The anatomy of a DQG certificate for quartet VCl₂, (9e, 9o)

The model geometry, chosen for the quartet, is linear, with these bond lengths in Å: each V–Cl 2.19. H is the Coulomb Hamiltonian of 9 electrons in the 9 natural orbitals of a ⁴B₁g CASSCF/cc-pVDZ solution, with 24 inner orbitals (7 ag, 1 b₂g, 1 b₃g, 7 b₁u, 4 b₂u, 4 b₃u) kept full. This finite model is defined by its integrals in double precision, and its lower bounds say nothing about the continuum.

Orbitals (D2h labels; main atomic weights):
1 (b₂g), 2 (b₃g): π(V–Cl); Cl 3p 93%
3 (ag): σ(V–Cl); Cl 3p 86%, V 3d 9%
4 (ag): σ on V; V 3d 81%, V 4s 13%
5 (ag), 6 (b₁g): V 3dδ
7 (b₂g), 8 (b₃g): V 3dπ
9 (ag): σ on V; V 4s 70%, V 3d 7%, non-valence 13%

The determinant Φ with occupations |222111000⟩ and unpaired spins up lies at −1862.0759 hartree. E is H's lowest quartet eigenvalue, in millihartree (mEh) from there, and −E will be called the correlation energy. Which spin and symmetry blocks of the D, Q and G conditions carry the lower bound, and which squares hold its slack?

Energy bounds are rounded outwards (lower ones down, upper ones up). The gaps and percentages that follow come from the printed numbers, except the channels' shares in Φ and Ψ, which are rounded to add up to 100%.

⟨H⟩ is linear in the one- and two-electron density matrices (the moments), so its minimum under conditions that every state obeys is a lower bound, here certified in interval arithmetic. The minimizing moments are called the optimum. With annihilators a, occupations n = a†a and their total N, ⟨B†B⟩ ≥ 0 for any linear combination B of monomials aa (D), a†a† (Q) or a†a (G). For aaa (T1) or a†aa (T2), the three-electron terms cancel in ⟨B†B + BB†⟩ ≥ 0. T2′ is ⟨B†B + CC†⟩ ≥ 0, where C is of type a†aa and B adds single annihilators to it. The moments are averaged over the quartet (Φ's and Ψ's below, too), and obey the sum rules ⟨S²⟩ = 15/4 and ⟨X(N − 9)⟩ = 0 for X = 1 or a†a. So the 9 electrons form 21/2 singlet and 51/2 triplet pairs, as do the 9 holes. The singlet operators are P(p,q) = (a_p↑a_q↓ + a_q↑a_p↓)/√2, P(p,p) = a_p↑a_p↓ and C(p,q) = (a†_p↑a_q↑ + a†_p↓a_q↓)/√2, and the triplets are represented by R(p,q) = a_p↑a_q↑ and M(p,q) = a†_p↑a_q↓. Each condition thus splits into a singlet and a triplet channel, which are matrices with a row for each operator.

Full CI (1,472 ⁴B₁g functions) gives a state Ψ with the leading weights |222111000⟩ 0.927, |222100110⟩ 0.054, |221111001⟩ 0.0051, |122011101⟩ 0.0024, |212011011⟩ 0.0024, |121111101⟩ 0.0012 and occupations 1.993, 1.993, 1.989, 0.995, 0.945, 0.945, 0.062, 0.062, 0.016. Another quartet lies only about 13 mEh higher, so an optimum may resemble a mixture of states more than Ψ. Ψ proves E ≤ −20.378 and is numerically exact, so a lower bound's gap to that is its own slack. DQG gives E ≥ −33.16 in 0.2 s, a gap of 12.782 mEh, or 63% of the correlation energy.

The multipliers found write H − L = Σ w B†B, with L the bound and w ≥ 0 in mEh, up to the sum rules and the spin average. So in Φ the squares add up to −L = 33.16 mEh. These are the largest, with the leading terms of each normalized B (all such details are uncertified).
block | terms of B that annihilate Φ | its other terms | w | ⟨B†B⟩ in Φ | product
G singlet Ag | 0.36 C(4,9) − 0.35 C(3,9) + 0.32 C(7,7) + … | 0.35 C(5,5) + 0.35 C(6,6) + 0.25 C(4,4) − 0.18 C(1,1) − 0.18 C(2,2) + … | 1064 | 0.010 | 10.6
G singlet B₂g | 0.39 C(1,4) + 0.38 C(1,5) − 0.38 C(2,6) + … | 0.19 C(7,5) + 0.19 C(8,6) − 0.04 C(7,4) + … | 77.8 | 0.038 | 2.96
G singlet B₃g | 0.39 C(2,4) − 0.38 C(1,6) − 0.38 C(2,5) + … | −0.19 C(7,6) + 0.19 C(8,5) + 0.04 C(8,4) + … | 77.8 | 0.038 | 2.96
G singlet Ag | −0.41 C(3,4) + 0.38 C(4,9) + 0.35 C(9,9) + … | 0.47 C(3,3) − 0.35 C(5,5) − 0.35 C(6,6) − 0.09 C(1,1) − 0.09 C(2,2) + … | 217 | 0.010 | 2.17
That is 56% of the sum.

In Ψ they add up to the gap, and the bound would be exact if every B annihilated Ψ. These are the largest there.
block | terms of B that annihilate Φ | its other terms | w | ⟨B†B⟩ in Ψ | product
G singlet Ag | −0.41 C(3,4) + 0.38 C(4,9) + 0.35 C(9,9) + … | 0.47 C(3,3) − 0.35 C(5,5) − 0.35 C(6,6) − 0.09 C(1,1) − 0.09 C(2,2) + … | 217 | 0.0085 | 1.84
G singlet Ag | 0.36 C(4,9) − 0.35 C(3,9) + 0.32 C(7,7) + … | 0.35 C(5,5) + 0.35 C(6,6) + 0.25 C(4,4) − 0.18 C(1,1) − 0.18 C(2,2) + … | 1064 | 0.0017 | 1.81
G singlet Ag | 0.61 C(3,4) + 0.29 C(4,9) − 0.26 C(9,9) + … | 0.37 C(4,4) − 0.34 C(5,5) − 0.34 C(6,6) − 0.09 C(3,3) + 0.09 C(1,1) + … | 44.5 | 0.024 | 1.07
G singlet B₂g | 0.39 C(1,4) + 0.38 C(1,5) − 0.38 C(2,6) + … | 0.19 C(7,5) + 0.19 C(8,6) − 0.04 C(7,4) + … | 77.8 | 0.0099 | 0.770
That is 43% of the sum.

Each channel's share of those two sums, over all its squares before rounding, and the bound without it:
channel | rows | in Φ | in Ψ | E ≥ without it | factor on the gap
D singlet | 45 | 3% | 6% | −76.5 | ×4.39
D triplet | 36 | < 1% | < 1% | −33.16 | ×1.00
Q singlet | 45 | 3% | 2% | −35.78 | ×1.20
Q triplet | 36 | 2% | 3% | −34.22 | ×1.08
G singlet | 81 | 83% | 79% | −678 | ×51.4
G triplet | 81 | 9% | 10% | −34.98 | ×1.14

Without the G singlet, the optimum violates G, for example on orbitals 3 [σ(V–Cl)] and 4, 9 [σ on V]. Take B₁ = a†₃↑a₄↑ and B₂ = a†₉↑a₄↑.
rounded mean of | Ψ | optimum
B₁†B₁ = (1−n₃↑)n₄↑ = n₄↑ − n₃↑n₄↑ | 0.004 | 0.107
B₂†B₂ = n₄↑(1−n₉↑) = n₄↑ − n₄↑n₉↑ | 0.495 | 0.099
B₁†B₂ = −n₄↑a†₉↑a₃↑ | 0.014 | 0.281
In the last column the cross term's size exceeds the Cauchy–Schwarz limit √(0.107×0.099) = 0.103. For B = B₁ − B₂, ⟨B†B⟩ = 0.107 + 0.099 − 2×0.281 = −0.356, against 0.471 in Ψ.

Without the D singlet, the optimum violates D, for example on orbital 7 [V 3dπ]. For B = a₇↓a₇↑, B†B = n₇↑n₇↓ has the mean 0.001 in Ψ, but −0.103 in that optimum.

Without the Q singlet, the optimum violates Q, for example on orbital 1 [π(V–Cl)]. For B = a†₁↑a†₁↓, B†B = (1−n₁↑)(1−n₁↓) = 1 − n₁↑ − n₁↓ + n₁↑n₁↓ has the rounded mean 0.000 in Ψ, but −0.006 in that optimum.

Without the G triplet, the optimum violates G, for example on orbitals 3 [σ(V–Cl)] and 4, 9 [σ on V]. Take B₁ = a†₉↑a₃↓, B₂ = a†₄↑a₄↓ and B₃ = a†₃↑a₉↓.
rounded mean of | Ψ | optimum
B₁†B₁ = n₃↓(1−n₉↑) = n₃↓ − n₃↓n₉↑ | 0.990 | 0.986
B₂†B₂ = (1−n₄↑)n₄↓ = n₄↓ − n₄↑n₄↓ | 0.497 | 0.370
B₃†B₃ = (1−n₃↑)n₉↓ = n₉↓ − n₃↑n₉↓ | 0.003 | 0.003
B₁†B₂ = a†₃↓a₉↑a†₄↑a₄↓ = −a†₃↓a†₄↑a₉↑a₄↓ | −0.028 | −0.039
B₁†B₃ = a†₃↓a₉↑a†₃↑a₉↓ = −a†₃↑a†₃↓a₉↓a₉↑ | 0.027 | 0.060
B₂†B₃ = a†₄↓a₄↑a†₃↑a₉↓ = −a†₃↑a†₄↓a₉↓a₄↑ | −0.028 | −0.039
For B = B₁ − B₂ − 11B₃, the last column gives ⟨B†B⟩ = 0.986 + 0.370 + 121×0.003 + 2×0.039 − 22×0.060 − 22×0.039 = −0.381, against 0.696 in Ψ.

Without the Q triplet, the optimum violates Q, for example on orbitals 1, 2 [π(V–Cl)]. For B = a†₁↑a†₂↑, B†B = (1−n₁↑)(1−n₂↑) = 1 − n₁↑ − n₂↑ + n₁↑n₂↑ has the rounded mean 0.000 in Ψ, but −0.003 in that optimum.

Dropping a single symmetry block of G gives these lower bounds, and factors on the gap.
symmetry | rows | singlet | triplet
Ag | 25 | −654 (×49.6) | −34.87 (×1.13)
B₁g | 16 | −38.48 (×1.42) | −33.18 (×1.00)
B₂g | 20 | −41.7 (×1.67) | −33.39 (×1.02)
B₃g | 20 | −41.7 (×1.67) | −33.39 (×1.02)

Adding three-index channels to DQG, one at a time:
added | rows | E ≥ | gap closed | seconds
T1 doublet | 240 | −31.51 | 13% | 0.6
T1 quartet | 84 | −32.95 | 1.6% | 0.3
T2′ doublet | 738 | −21.703 | 90% | 3.3
T2′ quartet | 324 | −32.39 | 6.0% | 0.7
all four | 1386 | −21.587 | 91% | 3.6